Temple's bound with a proved gap for an 11-site piece of the triangular lattice in the Hubbard model

The sites, with one orbital each, lie on a triangular grid:

 1   2
   3   4   5   6
         7       8
           9  10  11

The 15 nearest-neighbour bonds are 1–2–3–4–5–6, 9–10–11, 1–3, 2–4, 4–7, 5–7, 6–8, 7–9, 8–10 and 8–11. The Hamiltonian is H = −t Σ hᵢⱼ + U Σ nᵢ↑nᵢ↓, where hᵢⱼ = Σσ (c†ᵢσ cⱼσ + h.c.) hops along a bond. Here t = −1 and U = 0.5, so energies are in units of |t|.

With seven electrons and total spin 1/2, this finite lattice model has 29,040 multiplets, with energies E₀ ≤ E₁ ≤ …. We bound E₀ from both sides, using only products of the Hamiltonian with vectors.

Bounds are rounded outwards: lower ones (including Temple's ρ) down, and upper ones (the mean energies) up. Differences and percentages come from the printed numbers.

Temple's inequality says that a state with mean energy m and variance σ² gives E₀ ≥ m − σ²/(ρ − m), provided that m < ρ ≤ E₁. It follows from ⟨(H − E₀)(H − ρ)⟩ ≥ 0. A Ritz value for E₁ is an upper bound, so it can't serve as ρ. But the repulsion is positive, so no level Eⱼ falls as U grows, and at U = 0 all are known. The one-electron levels are −2, −1.9412, −1.3558, −1 (twice), −0.6605, 0, 1, 1.6605, 2.3558 and 2.9412. Listing their occupations from the lowest up, the free doublets begin:

level | occupations | energy
E₀–E₁ | 2221, 22201 | −11.5940
E₂ | 222001 | −11.2545
E₃–E₆ | 2212, 22111, 22102 | −11.2382
E₇–E₁₀ | 221101, 221011 | −10.8987

The free E₁ gives ρ = −11.594, but at U = 0.5 the best trial state has m = −11.114752, which is above it. So start from E₇ ≥ −10.899 and raise U in steps, with the start and the steps planned from the numerical low spectrum up to the final U. Eⱼ ≥ x means that at most j levels lie below x, so finding i of them in a window under x leaves at most j − i below the window, there and at all larger U. Residuals verify each value to 10⁻⁴ (0.4 s in all, without the planning).

U | known | eigenvalues found below that | conclusion
0.25 | E₇ ≥ −10.899 | −10.9092, −10.9127 | E₅ ≥ −10.913
0.3 | E₅ ≥ −10.913 | −10.9255, −10.9264, −10.9638 | E₂ ≥ −10.964
0.5 | E₂ ≥ −10.964 | −11.0429 | E₁ ≥ −11.043

So ρ = −11.043 is valid at U = 0.5, whereas such a chain from E₂ is estimated to end near −11.31. The trial states are Lanczos vectors grown from the best combination of the two lowest free doublets, which has Σ⟨nᵢ↑nᵢ↓⟩ = 1.036, and so m ≈ −11.5940 + 0.5×1.036. The tridiagonal matrix begins with −11.08, −5.87, −5.25, −4.25, −0.39 on its diagonal and 0.39, 2.37, 2.82, 3.90 beside it. Lehmann's bound is Temple's for the vector of the same Krylov space that makes it highest. Widths are shares of the 0.0391 that m gains in all.

Lanczos steps | m ≥ E₀ | σ² | ρ − m | Temple | width | Lehmann | width
0 | −11.0757 | 0.152 | 0.0327 | −15.8 | 12083% | −15.8 | 12083%
1 | −11.1047 | 0.0309 | 0.0617 | −11.61 | 1292% | −11.53 | 1088%
2 | −11.1111 | 0.0106 | 0.0681 | −11.27 | 406% | −11.23 | 304%
3 | −11.113 | 0.00593 | 0.070 | −11.198 | 217% | −11.161 | 123%
4 | −11.1139 | 0.00251 | 0.0709 | −11.150 | 92% | −11.134 | 51%
6 | −11.1145 | 0.000861 | 0.0715 | −11.127 | 32% | −11.1198 | 14%
8 | −11.114686 | 0.0002304 | 0.071686 | −11.1180 | 8.5% | −11.1163 | 4.1%
10 | −11.11473 | 0.000080 | 0.07173 | −11.1159 | 3.0% | −11.11522 | 1.3%
12 | −11.114748 | 0.000020 | 0.071748 | −11.11503 | 0.72% | −11.11489 | 0.36%
15 | −11.114752 | 0.0000019 | 0.071752 | −11.114779 | 0.069% | −11.114768 | 0.041%

Taking E₀ ≈ −11.114752, after two steps the upper bound is off by 0.0037 and Temple's by 0.16. The inequality allows the admixed states to sit at ρ, 0.0718 above E₀, while their typical excitation energy σ²/(m − E₀) is 0.0106/0.0037 ≈ 2.9. Temple's last bound is −11.114779, and Lehmann's best gives −11.114768 ≤ E₀ ≤ −11.114752. This doublet is nondegenerate, with the next at least 0.071752 higher.